Raising a lower bound a few operators at a time: 6 electrons in 5 orbitals of 1,2,4,5-tetrazine

1,2,4,5-tetrazine (C₂H₂N₄, SMILES c1nncnn1, with its heavy atoms numbered from the left). Bond lengths in Å: C1–N2, C1–N6 1.32; N5–N6 1.30; C1–H7 1.08. We keep 6 electrons in 5 localized RHF/6-31G orbitals, and freeze the other 36. Filled in the mean field: 1 = σ(C1–H7), 2 = sp(N6), 3 = π(C1–N6–N5). Empty: 4 = π*(N2–C1–N6), 5 = σ*(C1–H7).

Let a_p and b_p remove an up and a down electron from orbital p, and E_pq = a_p†a_q + b_p†b_q. Then H = Σ h_pq E_pq + ½ Σ (pq|rs) (E_pq E_rs − δ_qr E_ps) is defined by these rounded integrals, with h_pq = h_qp and (pq|rs) = (qp|rs) = (rs|pq). Any others are set to zero. That can drop small repulsion integrals, apart from their mean field, which we add to h. With that and the rounding, this H is only a model of the active space. Energies are in millihartree.
h11 = −2621, h22 = −2835, h33 = −2484, h44 = −1995, h55 = −1657, h12 = −39, h13 = 3, h14 = 10, h15 = −188, h23 = −17, h24 = −44, h25 = 28, h34 = −115, h35 = −13, h45 = 10
(11|11) = 709, (11|22) = 275, (11|33) = 295, (11|44) = 416, (11|55) = 652, (22|22) = 782, (22|33) = 467, (22|44) = 367, (22|55) = 269, (33|33) = 442, (33|44) = 372, (33|55) = 288, (44|44) = 463, (44|55) = 400, (55|55) = 655
(13|13) = 9, (14|14) = 31, (15|15) = 159, (23|23) = 36, (24|24) = 23, (25|25) = 4, (34|34) = 73, (35|35) = 5, (45|45) = 20
(11|12) = −12, (11|13) = 6, (11|14) = 2, (11|15) = 18, (11|23) = 5, (11|24) = −7, (11|25) = 15, (11|34) = −76, (11|35) = −4, (11|45) = −3, (22|12) = 7, (22|13) = −2, (22|14) = −5, (22|15) = 36, (22|24) = 34, (22|25) = −33, (22|34) = 112, (22|35) = 8, (33|12) = 5, (33|13) = −2, (33|14) = −3, (33|15) = 52, (33|24) = 10, (33|25) = −9, (33|34) = 54, (33|35) = 5, (44|14) = −2, (44|15) = 92, (44|23) = 8, (44|34) = −29, (44|35) = 3, (44|45) = −2, (55|12) = −11, (55|13) = 6, (55|15) = −15, (55|23) = 5, (55|24) = −6, (55|25) = 17, (55|34) = −70, (55|35) = −5, (55|45) = −4
(12|14) = −2, (12|15) = 6, (12|34) = 2, (13|14) = −15, (13|15) = −3, (13|34) = −2, (13|35) = 5, (13|45) = −11, (14|23) = −3, (14|24) = −5, (14|35) = −11, (14|45) = 22, (15|23) = 2, (15|24) = −2, (15|25) = −5, (15|34) = −25, (15|35) = 4, (23|24) = 26, (23|25) = 2, (23|45) = −2, (24|34) = 11, (24|45) = −4, (25|34) = −9, (34|35) = 2, (34|45) = 2, (35|45) = −9

E₀ is the lowest energy of this finite-basis H for 6 electrons with total spin 0. ⟨H⟩ is linear in the moments γ_pq = ⟨E_pq⟩ and Γ(pq|rs) = ⟨E_pq E_rs⟩ − δ_qr γ_ps, the spin-free one- and two-electron reduced density matrices (RDMs). As H is real, we can take the state to be real, with γ_pq = γ_qp and Γ(pq|rs) = Γ(rs|pq) = Γ(qp|sr). Minimizing ⟨H⟩ over all values of the moments that meet a chosen set of necessary conditions is a semidefinite program, and gives a lower bound (the variational 2-RDM method, or bootstrap).

Our operators are the excitations E_pq, the triplet excitations M_pq = √6 b_p†a_q, the singlet pairs S_pq = b_q a_p + b_p a_q, the triplet pairs T_pq = √6 a_q a_p, the hole pairs S† and T†, and c_p = √2 a_p and c†. The square roots only clear fractions. Averaging a state over all directions of its spin leaves γ and Γ unchanged, so we always do so, for trial states too. Then γ and Γ determine the averages of our operators' products. Normal ordering gives
⟨E_pq†E_rs⟩ = δ_pr γ_qs + Γ(qp|rs)
⟨M_pq†M_rs⟩ = 3δ_pr γ_qs − Γ(qp|rs) − 2Γ(qs|rp)
⟨S_pq†S_rs⟩ = Γ(pr|qs) + Γ(ps|qr)
For holes, add 2δ_pq w_rs + 2δ_rs w_pq − δ_ps w_rq − δ_rq w_ps to each Γ(pq|rs), where w = δ − γ.

The N-representability conditions that we impose are:
- Sum rules, two for the number of electrons and one for the total spin: Σ γ_pp = 6, Σ_r Γ(pq|rr) = 5γ_pq and Σ_r Γ(pr|rq) = −γ_pq.
- Box bounds: 0 ≤ γ_pp ≤ 2, 0 ≤ Γ(pp|qq) ≤ 4, and any other γ is within ±1 and Γ within ±2.
- ⟨A†A⟩ ≥ 0 for each single operator A above.
- The square O†O has ⟨O†O⟩ ≥ 0 for every real combination O of the operators in a chosen basis, so that their moment matrix ⟨A†B⟩ is positive semidefinite. It has a block for each type of operator, and the constant 1 counts as type E. Complete blocks give the P (S, T), Q (S†, T†) and G (E, M) conditions.

This H is small enough to diagonalize, so we do that first. To make a trial state, we take the main kets of the exact lowest state, and optimize and round their amplitudes. This trial state, which we don't normalize, gives an upper bound. In its kets, pq creates the singlet pair a_p†b_q† + a_q†b_p†, and pp creates a_p†b_p†.
ψ = 200|11 22 33⟩ − 17|22 33 55⟩ − 14|11 22 44⟩ − 4|22 33 44⟩ − 3|11 22 34⟩ − 3|11 33 44⟩ + 2|11 23 44⟩ − 2|13 22 45⟩ + |11 25 34⟩ − |12 33 44⟩ − |12 33 55⟩ + |15 22 34⟩ + |22 44 55⟩
Its energy is U ≈ −9910.339, and its correlation energy, counted from its first ket, is 21. The orbitals hold 1.98, 2.00, 1.99, 0.01 and 0.02 electrons. By the gap we mean U minus the lower bound, and by a gain or loss a rise or fall of the lower bound. We also solve with complete blocks beforehand, and use that bound and E₀ to judge our progress and decide when to stop.

We start with the operators that act on a single orbital:
Complete blocks: c, c†
Block E: 1, E11, E22, E33, E44, E55
Block M: M11, M22, M33, M44, M55
Block S: S11, S22, S33, S44, S55
Block S†: S11†, S22†, S33†, S44†, S55†
The bound is then −14324.

At each step we look for single operators or small groups that would rule out the current minimizer, and shortlist them, mainly by cheap estimates that use ψ. We try each candidate by solving again, and keep the one that raises the bound most per operator. Those that we show or work through are picked afterwards: the winner, and a sample that favours large gains and violations. Choices are made before rounding, and ties or very near ties are broken arbitrarily. Gains, losses and computed bounds follow from the rounded gaps, so a very small gain or loss shows as zero. Moments, matrix entries, weights and other diagnostics are each rounded from unrounded values, so they can disagree in the last digits, or show as zero when small. Numbers are computed in floating point unless they are called proved. Proved bounds are rounded outwards, and the windows between them come from the printed numbers, as do percentages. By the minimizer we mean the optimal moments, taken near their analytic centre if they aren't unique.

The dual solution is a certificate: it writes ⟨H⟩ as the bound plus nonnegative terms, such as weighted squares. A term's slack is its value in ψ, so the slacks add up to the gap and show where the bound, or ψ, falls short. In a tight certificate, an operator's square can therefore have a large weight only if the operator nearly annihilates ψ. A certificate's split into squares isn't unique, so squares that we quote in different places can come from different splits.

Step 1. The gap is 4414. We try 51 candidates, and show 10.
Slack in each block or other part of the certificate, leaving out any that rounds to zero: box bounds 4347, single operators 1, M 1, S† 7, c 6, c† 52.
Terms with most slack, taking at most one from each block: 215(2 + Γ(22|34)) has 417; 161(2 − Γ(11|34)) has 332; 149(2 − Γ(34|55)) has 299.
(a) The minimizer has Γ(33|34) = −2 (−0.03 in ψ; coefficient 108 in ⟨H⟩, counting every term with this moment), γ33 = 1.92, γ34 = 0.40, γ44 = 0.11, Γ(33|33) = 1.92, Γ(33|44) = 0.05 and Γ(34|43) = −0.02. For O = S33† + S34†,
⟨O†O⟩ = [4 − 4γ33 + 2Γ(33|33)] + [2 − γ33 − γ44 + Γ(33|44) + Γ(34|43)] + 2[2Γ(33|34) − 2γ34] = 0.16 + 0.00 − 9.60 = −9.44, against 0.01 in ψ.
Adding S34† would constrain Γ(33|34), Γ(23|24), Γ(34|44), Γ(13|14) and Γ(35|45), whose box-bound terms have slack 230 + 104 + 99 + 60 + 36 = 529. It gains 604.
(b) For O = M33 − M34,
⟨O†O⟩ = [3γ33 − 3Γ(33|33)] + [3γ44 − 2Γ(33|44) − Γ(34|43)] − 2[3γ34 − 3Γ(33|34)] = 0.00 + 0.25 − 14.40 = −14.15, against less than 0.1 in ψ.
Adding M34 would constrain Γ(22|34), Γ(11|34), Γ(34|55), Γ(33|34) and 3 more, whose box-bound terms have slack 417 + 332 + 299 + 230 + 264 = 1542. It gains 632.
(c) The minimizer has Γ(11|34) = 2 (−0.06 in ψ; coefficient −152 in ⟨H⟩), Γ(22|34) = −2 (−0.06 in ψ; coefficient 224 in ⟨H⟩), γ11 = 1.98, γ22 = 1.98, Γ(11|11) = 1.98, Γ(11|22) = 3.92 and Γ(22|22) = 1.96. For O = E34 − 0.7 E11 + 0.7 E22,
⟨O†O⟩ = [γ44 + Γ(34|43)] + 0.49[γ11 + Γ(11|11)] + 0.49[γ22 + Γ(22|22)] − 1.4Γ(11|34) + 1.4Γ(22|34) − 0.98Γ(11|22) = 0.09 + 1.94 + 1.93 − 2.80 − 2.80 − 3.84 = −5.48, against 0.03 in ψ.
Adding E34 would constrain Γ(22|34), Γ(11|34), Γ(34|55), Γ(33|34) and Γ(34|44), whose box-bound terms have slack 417 + 332 + 299 + 230 + 99 = 1377. It gains 1419.
Gains from other candidates: E21, E34 and E43 → 1578; E23 → 52; E43 → 1203; E52 → 273; M15 → 484; S34 → 496; S15† → 439.
We keep E34, which moves an electron from π*(N2–C1–N6) to π(C1–N6–N5). Since E34 puts an electron into the nearly full π(C1–N6–N5), it nearly annihilates ψ, and its square averages to only 0.012 there. The new certificate has E34 in the square of E34 − 0.87 E11 − 0.84 E55 + 2.32 + …, with weight 217.

Step 2. The gap is 2995. We try 51 candidates, and show 13.
Slack by part: box bounds 2971, E 5, M 1, S† 3, c 2, c† 13.
(a) The minimizer has Γ(15|55) = 2 (0.00 in ψ; coefficient −30 in ⟨H⟩) and Γ(15|44) = −2 (0.00 in ψ; coefficient 184 in ⟨H⟩). For A = E51, B = E55 and C = E44,
⟨A†A⟩ = γ11 + Γ(15|51) = 1.98
⟨A†B⟩ = γ15 + Γ(15|55) = 2.16, ⟨B†B⟩ = γ55 + Γ(55|55) = 0.04
⟨A†C⟩ = Γ(15|44) = −2, ⟨B†C⟩ = Γ(44|55) = 0.04, ⟨C†C⟩ = γ44 + Γ(44|44) = 0.10
So O = A − B + 0.9C has ⟨O†O⟩ = −5.9, against 2.0 in ψ.
Adding E51 would constrain Γ(15|44), Γ(15|55), Γ(15|34), Γ(11|15) and Γ(15|33), whose box-bound terms have slack 224 + 204 + 98 + 72 + 64 = 662. It gains 594.
(b) The minimizer has Γ(11|15) = 2 (0.00 in ψ; coefficient 36 in ⟨H⟩) and Γ(15|33) = −2 (0.00 in ψ; coefficient 104 in ⟨H⟩). For A = E15, B = E11 and C = E33,
⟨A†A⟩ = γ55 + Γ(15|51) = 0.02
⟨A†B⟩ = γ15 + Γ(11|15) = 2.16, ⟨B†B⟩ = γ11 + Γ(11|11) = 3.96
⟨A†C⟩ = Γ(15|33) = −2, ⟨B†C⟩ = Γ(11|33) = 3.93, ⟨C†C⟩ = γ33 + Γ(33|33) = 3.94
So O = A − 0.7B + 0.7C has ⟨O†O⟩ = −5.8, against 0.04 in ψ.
Adding E15 would constrain Γ(15|44), Γ(15|55), Γ(15|43), Γ(11|15) and Γ(15|33), whose box-bound terms have slack 224 + 204 + 100 + 72 + 64 = 664. It gains 682.
(c) The minimizer has Γ(13|35) = −2 (0.00 in ψ; coefficient 10 in ⟨H⟩), Γ(15|33) = −2 (0.00 in ψ; coefficient 104 in ⟨H⟩), γ33 = 1.97, γ55 = 0.02, Γ(11|55) = 0, Γ(15|51) = 0 and Γ(33|33) = 1.97. For O = M15 − M33,
⟨O†O⟩ = [3γ55 − 2Γ(11|55) − Γ(15|51)] + [3γ33 − 3Γ(33|33)] + 2[2Γ(13|35) + Γ(15|33)] = 0.06 + 0.00 − 12.00 = −11.94, against less than 0.1 in ψ.
Adding M15 would constrain Γ(15|44), Γ(15|55), Γ(14|45), Γ(11|15) and 2 more, whose box-bound terms have slack 224 + 204 + 88 + 72 + 84 = 672. It gains 483.
Gains from other candidates: E24 → 280; M21 and M24 → 286; M25 → 255; M45 → 24; S15 → 437; S15 and S25 → 680; S23 → 60; S34 → 189; S15† and S25† → 695; S25† → 237.
We keep E15, which moves an electron from σ*(C1–H7) to σ(C1–H7). Since E15 takes an electron from the nearly empty σ*(C1–H7), it nearly annihilates ψ, and its square averages to only 0.015 there. The new certificate has E15 in the square of E15 + 0.56 E44 − 0.56 E55 − 0.25 E34 + …, with weight 100, and its cross terms with E15 supply 112 of the coefficient 184 of Γ(15|44) in ⟨H⟩.

Step 3. The gap is 2313. We try 52 candidates, and show 14.
Terms with most slack: 70(2 + Γ(23|42)) has 142; 68(2 + Γ(22|24)) has 136; 66(2 − Γ(22|25)) has 132.
(a) The minimizer has Γ(25|43) = 2 (0.00 in ψ; coefficient −18 in ⟨H⟩), γ44 = 0.07, γ55 = 0.02, Γ(25|52) = −0.02 and Γ(34|43) = −0.03. For O = E25 − E34,
⟨O†O⟩ = [γ55 + Γ(25|52)] + [γ44 + Γ(34|43)] − 2Γ(25|43) = 0.00 + 0.04 − 4.00 = −3.96, against 0.01 in ψ.
Adding E25 would constrain Γ(22|25), Γ(25|55), Γ(11|25), Γ(25|43) and Γ(25|33), whose box-bound terms have slack 132 + 68 + 60 + 36 + 36 = 332. It gains 335.
(b) The minimizer has Γ(12|22) = −2 (0.00 in ψ; coefficient 14 in ⟨H⟩), γ11 = 1.98, γ12 = 0.02, γ22 = 1.97, Γ(11|22) = 3.89, Γ(12|21) = −1.94 and Γ(22|22) = 1.94. For O = M21 − M22,
⟨O†O⟩ = [3γ11 − 2Γ(11|22) − Γ(12|21)] + [3γ22 − 3Γ(22|22)] − 2[3γ12 − 3Γ(12|22)] = 0.10 + 0.09 − 12.12 = −11.93, against less than 0.1 in ψ.
Adding M21 would constrain Γ(12|22), Γ(12|55), Γ(11|12), Γ(12|33) and Γ(13|32), whose box-bound terms have slack 48 + 44 + 28 + 20 + 20 = 160. It gains 106.
(c) The minimizer has Γ(22|24) = −2 (0.00 in ψ; coefficient 68 in ⟨H⟩) and Γ(12|22) = −2 (0.00 in ψ; coefficient 14 in ⟨H⟩). For A = M22, B = M24 and C = M21,
⟨A†A⟩ = 3γ22 − 3Γ(22|22) = 0.07
⟨A†B⟩ = 3γ24 − 3Γ(22|24) = 6.65, ⟨B†B⟩ = 3γ44 − 2Γ(22|44) − Γ(24|42) = 0.04
⟨A†C⟩ = 3γ12 − 3Γ(12|22) = 6.07, ⟨B†C⟩ = 3γ14 − Γ(12|24) − 2Γ(14|22) = −5.28, ⟨C†C⟩ = 3γ11 − 2Γ(11|22) − Γ(12|21) = 0.09
So O = A − B − 0.9C has ⟨O†O⟩ = −34, against less than 0.1 in ψ.
Adding M21 and M24 would constrain Γ(22|24), Γ(12|22), Γ(12|55), Γ(24|33) and 7 more, whose box-bound terms have slack 136 + 48 + 44 + 40 + 140 = 408. They gain 287, and separately they gain 106 and 175.
Gains from other candidates: E24 → 289; E52 → 324; M12 → 105; M13 → 56; M25 → 256; M31 → 56; M43 → 140; S12 → 78; S34 → 189; S23† → 83; S25† → 237.
We keep E25, which moves an electron from σ*(C1–H7) to sp(N6). The new certificate has E25 in the square of E25 + 0.96 E55 − 0.17 E34 − 2.76 + …, with weight 52, and its cross terms with E25 supply all of the coefficient −18 of Γ(25|43) in ⟨H⟩.

Step 4. The gap is 1978. We try 50 candidates, and show 15.
(a) The minimizer has Γ(23|42) = −2 (0.03 in ψ; coefficient 52 in ⟨H⟩), γ22 = 1.97, γ44 = 0.06, Γ(22|22) = 1.95, Γ(22|34) = −0.24, Γ(33|44) = 0.06 and Γ(34|43) = −0.03. For O = M22 − M34,
⟨O†O⟩ = [3γ22 − 3Γ(22|22)] + [3γ44 − 2Γ(33|44) − Γ(34|43)] + 2[Γ(22|34) + 2Γ(23|42)] = 0.06 + 0.09 − 8.48 = −8.33, against 0.03 in ψ.
Adding M34 would constrain Γ(23|42) and Γ(13|41), whose box-bound terms have slack 142 + 24 = 166. It gains 166.
(b) The minimizer has Γ(14|45) = −2 (0.00 in ψ; coefficient 44 in ⟨H⟩), γ11 = 1.98, Γ(11|55) = 0.00, Γ(15|44) = −0.04, Γ(15|51) = 0.00 and Γ(44|44) = 0.05. For O = M44 − 0.5 M51,
⟨O†O⟩ = [3γ44 − 3Γ(44|44)] + 0.25[3γ11 − 2Γ(11|55) − Γ(15|51)] + [2Γ(14|45) + Γ(15|44)] = 0.03 + 1.49 − 4.04 = −2.52, against 1.5 in ψ.
Adding M51 would constrain Γ(14|45) and Γ(12|25), whose box-bound terms have slack 68 + 20 = 88. It gains 70.
(c) The minimizer has Γ(15|42) = 2 (0.00 in ψ; coefficient −4 in ⟨H⟩), γ55 = 0.02 and Γ(24|42) = −0.02. For O = E15 − E24,
⟨O†O⟩ = [γ55 + Γ(15|51)] + [γ44 + Γ(24|42)] − 2Γ(15|42) = 0.02 + 0.04 − 4.00 = −3.94, against 0.02 in ψ.
Adding E24 would constrain Γ(22|24), Γ(24|43), Γ(24|33), Γ(11|24) and 2 more, whose box-bound terms have slack 136 + 44 + 40 + 28 + 32 = 280. It gains 291.
Gains from other candidates: E35 → 111; E42 → 269; E52 → 55; M21 → 150; M31 → 56; M42 → 131; M45 → 24; S34 → 188; S34 and S35 → 272; S12† → 114; S23† → 82; S34† → 200.
We keep E24, which moves an electron from π*(N2–C1–N6) to sp(N6).

Step 5. The gap is 1687. We try 50 candidates, and show 12.
Slack by part: box bounds 1674, E 9, M 1, S† 3.
(a) The minimizer has Γ(23|42) = −2 (0.03 in ψ; coefficient 52 in ⟨H⟩), γ33 = 1.97, γ34 = −0.14, γ44 = 0.04, Γ(23|32) = −1.96 and Γ(24|42) = −0.03. For O = E23 + E24,
⟨O†O⟩ = [γ33 + Γ(23|32)] + [γ44 + Γ(24|42)] + 2[γ34 + Γ(23|42)] = 0.01 + 0.01 − 4.28 = −4.26, against less than 0.01 in ψ.
Adding E23 would constrain Γ(23|42), Γ(22|23), Γ(23|33), Γ(23|44) and Γ(15|32), whose box-bound terms have slack 142 + 20 + 20 + 12 + 8 = 202. It gains 204.
(b) The minimizer has Γ(35|45) = 2 (0.00 in ψ; coefficient −18 in ⟨H⟩), Γ(33|44) = 0.01, Γ(34|43) = 0.00 and Γ(55|55) = 0.02. For O = S34 − S55,
⟨O†O⟩ = [Γ(33|44) + Γ(34|43)] + 2Γ(55|55) − 4Γ(35|45) = 0.01 + 0.04 − 8.00 = −7.95, against 0.03 in ψ.
Adding S34 would constrain Γ(23|24), Γ(13|14) and Γ(35|45), whose box-bound terms have slack 104 + 60 + 36 = 200. It gains 194.
Gains from other candidates: E14 → 60; E21 → 192; E32 → 171; E43 → 173; M14 → 26; M21 → 150; M31 → 56; M32 → 52; M35 → 70; S34† → 202.
We keep E23, which moves an electron from π(C1–N6–N5) to sp(N6).

Step 6. The gap is 1483. We try 51 candidates, and show 13.
Terms with most slack: 52(2 + Γ(23|24)) has 104; 50(2 − Γ(15|34)) has 98; 44(2 + Γ(14|54)) has 88.
(a) The minimizer has Γ(12|25) = 2 (0.00 in ψ; coefficient 0 in ⟨H⟩), Γ(12|55) = 2 (0.00 in ψ; coefficient −22 in ⟨H⟩), γ11 = 1.98, γ15 = 0.05, γ55 = 0.02, Γ(12|21) = −1.98, Γ(25|52) = −0.01, Γ(25|55) = −0.01 and Γ(55|55) = 0.02. For O = E21 − 0.7 E25 − 0.7 E55,
⟨O†O⟩ = [γ11 + Γ(12|21)] + 0.49[γ55 + Γ(25|52)] + 0.49[γ55 + Γ(55|55)] − 1.4[γ15 + Γ(12|25)] − 1.4Γ(12|55) + 0.98Γ(25|55) = 0.00 + 0.00 + 0.02 − 2.87 − 2.80 − 0.01 = −5.66, against 0.01 in ψ.
Adding E21 would constrain Γ(12|22), Γ(12|55), Γ(11|12), Γ(12|15) and 3 more, whose box-bound terms have slack 48 + 44 + 28 + 24 + 48 = 192. It gains 192.
(b) The minimizer has Γ(33|35) = −2 (0.00 in ψ; coefficient 10 in ⟨H⟩), γ33 = 1.97, γ35 = 0.11, Γ(33|33) = 1.97, Γ(33|55) = 0.04 and Γ(35|53) = −0.02. For O = M33 − M35,
⟨O†O⟩ = [3γ33 − 3Γ(33|33)] + [3γ55 − 2Γ(33|55) − Γ(35|53)] − 2[3γ35 − 3Γ(33|35)] = 0.00 + 0.00 − 12.66 = −12.66, against less than 0.1 in ψ.
Adding M35 would constrain Γ(11|35), Γ(22|35), Γ(33|35), Γ(34|45) and Γ(35|55), whose box-bound terms have slack 28 + 20 + 20 + 20 + 20 = 108. It gains 89.
(c) The minimizer has Γ(35|55) = 2 (0.00 in ψ; coefficient −10 in ⟨H⟩). For O = S35 − S55,
⟨O†O⟩ = [Γ(33|55) + Γ(35|53)] + 2Γ(55|55) − 4Γ(35|55) = 0.02 + 0.04 − 8.00 = −7.94, against 0.04 in ψ.
Adding S35 would constrain Γ(33|35), Γ(35|55), Γ(13|15), Γ(23|25) and Γ(34|54), whose box-bound terms have slack 20 + 20 + 12 + 8 + 8 = 68. It gains 67.
Gains from other candidates: E12 → 172; E13 and E54 → 207; E32 → 120; E43 → 173; E51 → 131; M21 → 150; S23 → 42; S34 → 191; S34† → 201; S35† → 66.
We keep S34†, which puts a singlet pair into π(C1–N6–N5) and π*(N2–C1–N6).

Step 7. The gap is 1282. We try 51 candidates, and show 10.
(a) The minimizer has Γ(12|25) = 2 (0.00 in ψ; coefficient 0 in ⟨H⟩), Γ(12|55) = 2 (0.00 in ψ; coefficient −22 in ⟨H⟩), γ11 = 1.98, γ15 = 0.05, γ55 = 0.02, Γ(12|21) = −1.98, Γ(25|52) = −0.01, Γ(25|55) = −0.01 and Γ(55|55) = 0.02. For O = E21 − 0.7 E25 − 0.7 E55,
⟨O†O⟩ = [γ11 + Γ(12|21)] + 0.49[γ55 + Γ(25|52)] + 0.49[γ55 + Γ(55|55)] − 1.4[γ15 + Γ(12|25)] − 1.4Γ(12|55) + 0.98Γ(25|55) = 0.00 + 0.00 + 0.02 − 2.87 − 2.80 − 0.01 = −5.66, against 0.01 in ψ.
Adding E21 would constrain Γ(12|22), Γ(12|55), Γ(11|12), Γ(12|15) and 3 more, whose box-bound terms have slack 48 + 44 + 28 + 24 + 48 = 192. It gains 192.
(b) The minimizer has Γ(12|22) = −2 (0.00 in ψ; coefficient 14 in ⟨H⟩), γ12 = 0.01, γ22 = 1.99, Γ(11|22) = 3.95 and Γ(22|22) = 1.99. For O = M21 − M22,
⟨O†O⟩ = [3γ11 − 2Γ(11|22) − Γ(12|21)] + [3γ22 − 3Γ(22|22)] − 2[3γ12 − 3Γ(12|22)] = 0.02 + 0.00 − 12.06 = −12.04, against less than 0.1 in ψ.
Adding M21 would constrain Γ(12|22), Γ(12|55), Γ(11|12), Γ(12|33) and Γ(13|32), whose box-bound terms have slack 48 + 44 + 28 + 20 + 20 = 160. It gains 150.
Gains from other candidates: E12 → 173; E35 → 112; M35 → 90; M54 → 28; S15 → 108; S12† → 115; S13† → 59; S15† → 193.
We keep S15†, which puts a singlet pair into σ(C1–H7) and σ*(C1–H7).

In tables, O combines the new operators, and perhaps some already in the basis, so that its square has a negative average at the minimizer.

Step 8. The gap is 1089. We try 51 candidates, and show 9.
Terms with most slack: 50(2 − Γ(15|34)) has 98; 34(2 + Γ(14|45)) has 68; 24(2 + Γ(12|22)) has 48.
The off-diagonal moments that lower the minimizer's energy most, relative to ψ, are Γ(15|34) = 2 (0.04 in ψ; coefficient −50 in ⟨H⟩), Γ(14|45) = −2 (0.00 in ψ; coefficient 44 in ⟨H⟩) and Γ(13|41) = 2 (0.03 in ψ; coefficient −30 in ⟨H⟩).
add | O | ⟨O†O⟩ | in ψ | gain
E21 | E21 − 0.7 E25 − 0.7 E55 | −5.6 | 0.01 | 192
E43 | E15 + E25 − E43 | −6.0 | 1.9 | 173
M21 | M21 − M22 | −12 | <0.1 | 150
M31 | M31 + M33 | −12 | <0.1 | 56
M35 | M33 − M35 | −12 | <0.1 | 89
S12 | S12 − 0.8 S44 − 0.8 S55 | −11 | 2.0 | 79
S25 | S25 − S44 | −7.9 | 0.04 | 40
S35 | S35 − S55 | −7.9 | 0.04 | 67
S12† | S12† + S22† | −8.0 | <0.01 | 140
We keep E21, which moves an electron from σ(C1–H7) to sp(N6).

Step 9. The gap is 897. We try 51 candidates, and show 14.
Slack by part: box bounds 884, E 6, S 1, S† 5, c† 1.
(a) The minimizer has Γ(25|34) = 2 (0.02 in ψ; coefficient −18 in ⟨H⟩), Γ(15|34) = 2 (0.04 in ψ; coefficient −50 in ⟨H⟩), γ33 = 1.98, γ55 = 0.02, Γ(15|51) = −0.01, Γ(15|52) = 0.00, Γ(25|52) = −0.01 and Γ(34|43) = −0.01. For O = E15 + E25 − E43,
⟨O†O⟩ = [γ55 + Γ(15|51)] + [γ55 + Γ(25|52)] + [γ33 + Γ(34|43)] + 2Γ(15|52) − 2Γ(15|34) − 2Γ(25|34) = 0.01 + 0.01 + 1.97 + 0.00 − 4.00 − 4.00 = −6.01, against 1.9 in ψ.
Adding E43 would constrain Γ(15|34), Γ(24|34), Γ(25|34) and Γ(12|43), whose box-bound terms have slack 98 + 44 + 36 + 8 = 186. It gains 181.
(b) The minimizer has Γ(33|35) = −2 (0.00 in ψ; coefficient 10 in ⟨H⟩), γ35 = 0.07, Γ(33|33) = 1.97, Γ(33|55) = 0.04 and Γ(35|53) = −0.02. For O = M33 − M35,
⟨O†O⟩ = [3γ33 − 3Γ(33|33)] + [3γ55 − 2Γ(33|55) − Γ(35|53)] − 2[3γ35 − 3Γ(33|35)] = 0.03 + 0.00 − 12.42 = −12.39, against less than 0.1 in ψ.
Adding M35 would constrain Γ(11|35), Γ(22|35), Γ(33|35), Γ(34|45) and Γ(35|55), whose box-bound terms have slack 28 + 20 + 20 + 20 + 20 = 108. It gains 90.
(c) The minimizer has Γ(15|53) = −1.99 (0.00 in ψ; coefficient 8 in ⟨H⟩). For O = E15 + E35,
⟨O†O⟩ = [γ55 + Γ(15|51)] + [γ55 + Γ(35|53)] + 2Γ(15|53) = 0.01 + 0.00 − 3.98 = −3.97, against 0.02 in ψ.
Adding E35 would constrain Γ(11|35), Γ(22|35), Γ(33|35), Γ(35|55) and Γ(34|53), whose box-bound terms have slack 28 + 20 + 20 + 20 + 8 = 96. It gains 112.
Gains from other candidates: E12 → 33; E13 → 110; E32 → 17; E51 → 156; E54 → 72; M31 → 64; M34 → 25; S35 → 67; S45 → 23; S13†, S35† and S45† → 410; S45† → 25.
We keep E43, which moves an electron from π(C1–N6–N5) to π*(N2–C1–N6).

Step 10. The gap is 716. We try 51 candidates, and show 14.
Terms with most slack: 26(2 + Γ(14|45)) has 52; 22(2 − Γ(13|45)) has 44.
(a) The minimizer has Γ(13|43) = 2 (0.00 in ψ; coefficient −4 in ⟨H⟩) and Γ(34|45) = −2 (0.00 in ψ; coefficient 4 in ⟨H⟩). For A = E13, B = E34, C = E54 and D = E53,
⟨A†A⟩ = γ33 + Γ(13|31) = 0.03
⟨A†B⟩ = Γ(13|43) = 2, ⟨B†B⟩ = γ44 + Γ(34|43) = 0.02
⟨A†C⟩ = Γ(13|45) = 2, ⟨B†C⟩ = Γ(34|45) = −2, ⟨C†C⟩ = γ44 + Γ(45|54) = 0.01
⟨A†D⟩ = Γ(13|35) = 2, ⟨B†D⟩ = Γ(34|35) = −2, ⟨C†D⟩ = γ34 + Γ(35|54) = −1.99, ⟨D†D⟩ = γ33 + Γ(35|53) = 1.97
So O = A − B − C − 0.8D has ⟨O†O⟩ = −20, against 1.2 in ψ.
Adding E13, E53 and E54 would constrain Γ(13|45), Γ(11|35), Γ(13|55), Γ(13|33) and 20 more, whose box-bound terms have slack 44 + 28 + 24 + 24 + 240 = 360. They gain 438, and separately they gain 118, 109 and 79.
(b) The minimizer has Γ(33|35) = −2 (0.00 in ψ; coefficient 10 in ⟨H⟩), γ33 = 1.99, γ35 = 0.03, γ55 = 0.03, Γ(33|33) = 1.98, Γ(33|55) = 0.05 and Γ(35|53) = −0.02. For O = S33† + S35†,
⟨O†O⟩ = [4 − 4γ33 + 2Γ(33|33)] + [2 − γ33 − γ55 + Γ(33|55) + Γ(35|53)] + 2[2Γ(33|35) − 2γ35] = 0.00 + 0.01 − 8.12 = −8.11, against 0.03 in ψ.
Adding S35† would constrain Γ(13|55), Γ(33|35), Γ(35|55), Γ(13|15) and 4 more, whose box-bound terms have slack 24 + 20 + 20 + 12 + 32 = 108. It gains 115.
(c) The minimizer has Γ(13|33) = 2 (0.00 in ψ; coefficient −4 in ⟨H⟩), γ11 = 1.97, γ13 = −0.02, Γ(11|33) = 3.92 and Γ(13|31) = −1.96. For O = M31 + M33,
⟨O†O⟩ = [3γ11 − 2Γ(11|33) − Γ(13|31)] + [3γ33 − 3Γ(33|33)] + 2[3γ13 − 3Γ(13|33)] = 0.03 + 0.03 − 12.12 = −12.06, against less than 0.1 in ψ.
Adding M31 would constrain Γ(13|55), Γ(13|33), Γ(14|43), Γ(11|13) and Γ(13|22), whose box-bound terms have slack 24 + 24 + 16 + 8 + 8 = 80. It gains 64.
Gains from other candidates: E13 → 118; E31, E35 and E45 → 437; E35 → 119; E52 → 29; M21 → 22; M34 → 24; M35 → 89; S35 → 67; S13†, S35† and S45† → 371; S14† → 41; S24† → 8.
We keep E13, E53 and E54.

Step 11. The gap is 277.9. We try 50 candidates, and show 10.
Slack by part: box bounds 240, E 27, S 2, S† 6, c† 3.
Terms with most slack: 22(2 − Γ(14|35)) has 44; 10(2 − Γ(14|24)) has 20.
Off the diagonal, the energy is lowered most by Γ(14|35) = 2 (0.01 in ψ; coefficient −22 in ⟨H⟩), Γ(14|22) = 2 (0.00 in ψ; coefficient −10 in ⟨H⟩) and Γ(14|24) = 2 (0.01 in ψ; coefficient −10 in ⟨H⟩).
add | O | ⟨O†O⟩ | in ψ | gain
E14 | E14 − 0.7 E21 − 0.7 E23 | −5.6 | <0.01 | 127.9
E51 | E13 − E51 + E54 | −6.1 | 2.0 | 66.6
M14 | M11 − M14 | −12 | <0.1 | 35.6
M25 | M11 − 0.9 M25 | −0.50 | 0.002 | 0.6
M31 | M31 − M55 | −7.9 | 0.03 | 15.9
M34 | M11 + M34 | −0.65 | 0.033 | 0.4
M42 | M11 + 0.5 M42 | −2.6 | 1.5 | 7.8
S12 | S44 − 0.8 S12 | −5.1 | 1.3 | 38.8
S12† | S12† − 0.5 S44† − 0.5 S55† | −6.0 | 1.9 | 39.8
S35† | S22† + S35† | −8.0 | 0.01 | 41.8
We keep E14, which moves an electron from π*(N2–C1–N6) to σ(C1–H7).

Steps 12 to 21, showing only what we keep:
step | gap | add | O | ⟨O†O⟩ | in ψ | gain
12 | 150.0 | E51 | E13 + E24 − E51 | −6.0 | 2.0 | 55.1
13 | 94.9 | E45 | E25 + E45 | −4.0 | 0.02 | 39.6
14 | 55.3 | E41 | E23 − 0.6 E41 | −1.7 | 0.71 | 31.8
15 | 23.51 | S35† | S22† + S35† | −8.0 | 0.01 | 10.78
16 | 12.73 | E35 | E35 + 0.7 E22 − 0.6 E11 | −0.26 | 0.055 | 3.17
17 | 9.56 | S23† | S23† − S35† | −0.19 | 0.011 | 2.08
18 | 7.48 | E52 | E15 + 0.5 E34 + 0.08 E51 − 0.06 E52 | −0.0047 | 0.0058 | 0.85
19 | 6.63 | E42 | E14 − 0.8 E24 + 0.6 E45 − 0.1 E53 − 0.07 E42 + 0.06 E41 | −0.0077 | 0.030 | 0.79
20 | 5.84 | E32 | E14 − E32 | −0.10 | 0.012 | 0.39
21 | 5.45 | M15, M34, M43, M51 | M15 − M34 − 0.2 M51 + 0.1 M43 | −0.16 | 0.069 | 2.41

With 26 operators added, the bound is −9913.38 and the gap is 3.04. We stop here to keep the program small.

If a square averages to −v at the minimizer, forcing it up to zero should raise the bound by about kv²/2, where k is its stiffness. A new operator often gains more than that, since it allows other squares too. One extra solve gives the stiffness of every square: 1/k = gᵀ(∇²Φ)⁻¹g, where g is the gradient of that average with respect to the independent moments, and Φ = −μ Σ log det is the interior-point solver's barrier, summed over the blocks and scalar inequalities, at the central path's point with μ = gap/200. These estimates can be a poor guide, so we leave them out at steps where box bounds account for much of the gap.

To judge what completing one block would gain, we can add up kv²/2 over the negative eigenvectors that it would have at the last minimizer:
block | lowest eigenvalue | Σ kv²/2 | gain
E | −0.018 | 0.05 | 0.51
M | −0.044 | 0.24 | 0.92
S | −0.015 | 0.16 | 0.60
S† | −0.021 | 0.13 | 0.67
T | −0.0050 | 0.09 | 0.23
T† | −0.017 | 0.17 | 0.71
Completing every block, which gives all of P, Q and G, would leave a gap of 1.112. Adding the T1 and T2 conditions as well, ⟨O†O + OO†⟩ ≥ 0 for every cubic O, would leave 0.183.

To see which of the first 18 choices still matter, we take each out of the final basis in turn:
operators | gain when added | loss if removed now
E34 | 1419 | 87.1
E15 | 682 | 34.4
E25 | 335 | 47.3
E24 | 291 | 43.3
E23 | 204 | 1.30
S34† | 201 | 3.99
S15† | 193 | 0.22
E21 | 192 | 188.6
E43 | 181 | 14.11
E13, E53, E54 | 438 | 53.3
E14 | 127.9 | 11.02
E51 | 55.1 | 6.25
E45 | 39.6 | 2.57
E41 | 31.8 | 0.52
S35† | 10.78 | 0.42
E35 | 3.17 | 2.86
S23† | 2.08 | 0.43
E52 | 0.85 | 0.79

Call an orbital full if it holds over 1.5 electrons in ψ, empty if under 0.5, and otherwise half-full. This is what the bound loses when a whole class of operators is taken out of the basis, leaving aside the constant and any linear operators:
block | takes electrons from | puts them into | operators | loss
E | full | full | 7 | 1534
E | empty | full | 6 | 420
E | full | empty | 6 | 194.2
E | empty | empty | 4 | 233.5
M | full | full | 3 | 0.17
M | empty | full | 2 | 2.41
M | full | empty | 2 | 2.41
M | empty | empty | 2 | 0.09
S | full, full | – | 3 | 0.29
S | empty, empty | – | 2 | 0.29
S† | – | full, full | 4 | 16.64
S† | – | empty, full | 3 | 4.27
S† | – | empty, empty | 2 | 1.72

The sum-of-squares certificate for the conditions that we chose, rounded to rational numbers and verified in exact arithmetic, proves E₀ ≥ −9913.39. These are some of its main squares:
weight | operator | slack
418 | E15 + 0.11 E44 − 0.1 E55 − 0.1 E34 + … | 0.25
229 | E55 + 0.99 E11 − 0.66 E34 − 2.53 + … | 0.39
131 | S11† + 0.19 S15† + 0.09 S55† − 0.06 S34† + … | 0.16
95 | E34 − 0.26 E44 − 0.25 E33 + 0.6 + … | 0.18
71 | M34 + 0.43 M44 + 0.34 M55 + 0.34 M11 + … | 0.14
37 | S55 + 0.37 S44 + 0.1 S11 + 0.03 S33 + … | 0.04
The sum E11 + E55 counts the electrons in σ(C1–H7) and σ*(C1–H7) together, and that number fluctuates much less than its parts: its variance is 0.0018 in ψ, against 0.029 for E55 alone.
To see why S11† and S55† go together, note that S11†|22 33 55⟩ = S55†|11 22 33⟩. These kets have amplitudes −17 and 200 in ψ, so they cancel in S11† + 0.085 S55†. Its square averages to 0.0016 in ψ, against 0.030 for S11† alone.
The sum E33 + E44 counts the electrons in π(C1–N6–N5) and π*(N2–C1–N6) together, and that number fluctuates much less than its parts: its variance is 0.0029 in ψ, against 0.024 for E44 alone.

With the trial state, we have proved −9913.39 ≤ E₀ ≤ −9910.33, a window of 3.06, or 15% of ψ's correlation energy. Our earlier diagonalization gave E₀ ≈ −9910.52, so the lower bound is off by 2.87 and the upper by 0.19.